Gap of a frustration-free condensate with 3 modes

N bosons with annihilators a, b, c have the Hamiltonian H/N, where H = B₁†B₁ + B₂†B₂ + B₃†B₃ + B₄†B₄ + B₅†B₅ + B₆†B₆ and
B₁ = a² − 2ac
B₂ = ab − ac
B₃ = ab − 2c²
B₄ = ac − 2b²
B₅ = ac − 2c²
B₆ = bc − c²
Bound the least nonzero level Δ as N → ∞.

All bounds are rounded outwards (lower ones down, upper ones up). The percentage width comes from the printed bounds.

H is a sum of positive terms hᵢⱼ, one for each pair of particles. On monomials in the creation operators it acts by differentiation, and is an integer matrix. Two particles: H = [[2,0,−2,0,0,0], [0,2,−1,0,0,−4], [−4,−1,7,−4,0,−4], [0,0,−2,8,0,0], [0,0,0,0,1,−2], [0,−2,−2,0,−1,18]] on a²,ab,ac,b²,bc,c². So a pair term has norm at most 19.221.

Upper bounds. A condensate φ on which every B vanishes has zero energy. Move one boson to an eigenvector of the weighted sum of ∇B∇Bᵀ/|φ|². That state is an eigenstate of H/N up to an error of order 1/√N, so each nonzero eigenvalue x is at least Δ. For example, by amplitudes a:b:c,
2:1:1 has [[7,−2,−12], [−2,25,−21], [−12,−21,45]]/6, x(6x² − 77x + 171) = 0, so Δ ≤ (77 − 5√73)/12 ≤ 2.8567.

Lower bounds. H² sums products of pair terms that coincide (≥ 0), share one particle (T) or are disjoint (R ≥ 0). If T + tR ≥ κH for n particles and some fixed t, averaging over the n-subsets of N particles gives T + tR(n − 3)/(N − 3) ≥ κH(N − 2)/(n − 2). For large N the left side is at most H², so Δ ≥ κ/(n − 2). For n = 3, κ is the least generalized eigenvalue away from the zero mode. On the class of connected states on which H acts:
a³,a²b,a²c,ab²,abc,ac²,b³,b²c,bc²,c³: H = [[6,0,−4,0,0,0,0,0,0,0], [0,6,−2,0,−2,−4,0,0,0,0], [−12,−2,16,−4,0,−8,0,0,0,0], [0,0,−4,12,−1,0,0,0,−4,0], [0,−4,0,−2,10,−4,−12,0,−4,−12], [0,−4,−8,0,−2,32,0,−4,0,−12], [0,0,0,0,−2,0,24,0,0,0], [0,0,0,0,0,−4,0,10,−2,0], [0,0,0,−4,−2,0,0,−2,20,−6], [0,0,0,0,−2,−4,0,0,−2,54]], T = [[48,4,−52,8,0,24,0,0,0,0], [12,26,−10,4,−10,−52,0,16,0,72], [−156,−10,228,−52,18,−244,0,24,16,72], [24,4,−52,80,−13,28,0,0,−48,36], [0,−20,36,−26,84,−64,−228,12,0,−468], [72,−52,−244,28,−32,686,24,−108,32,−720], [0,0,0,0,−38,8,384,0,0,24], [0,16,24,0,6,−108,0,42,−22,36], [0,0,16,−48,0,32,0,−22,92,−306], [0,24,24,12,−78,−240,24,12,−102,1974]], κ = 0.04298
So Δ ≥ 0.0429.

Lower bounds on Δ as n grows. Knabe's version uses only the n-particle gap ε and the pair term's norm, and the other columns are κ/(n − 2):
n | largest matrix | gap ε of H ≥ | Knabe (ε − 19.221)/(n − 2) | t = 0 | t = 1 | t = 100 | seconds
3 | 10 | 3.672 | none | 0.0429 | 0.0429 | 0.0429 | 0.02
4 | 15 | 6.472 | none | 1.12 | 1.42 | 2.776 | 0.02
5 | 21 | 9.452 | none | 1.43 | 1.80 | 2.821 | 0.03
7 | 36 | 15.41 | none | 1.65 | 2.16 | 2.840 | 0.03
10 | 66 | 24.14 | 0.614 | 1.77 | 2.39 | 2.8477 | 0.04
15 | 136 | 38.52 | 1.48 | 1.84 | 2.56 | 2.8515 | 0.09
25 | 351 | 67.14 | 2.08 | 1.89 | 2.68 | 2.8538 | 0.7

So 2.8538 ≤ Δ ≤ 2.8567, a width of 0.10% of the upper bound. A worst state (uncertified) at n = 25, t = 100 has mean composition 65:18:17%, against 67:17:17% (100% in all before rounding) for the best condensate above.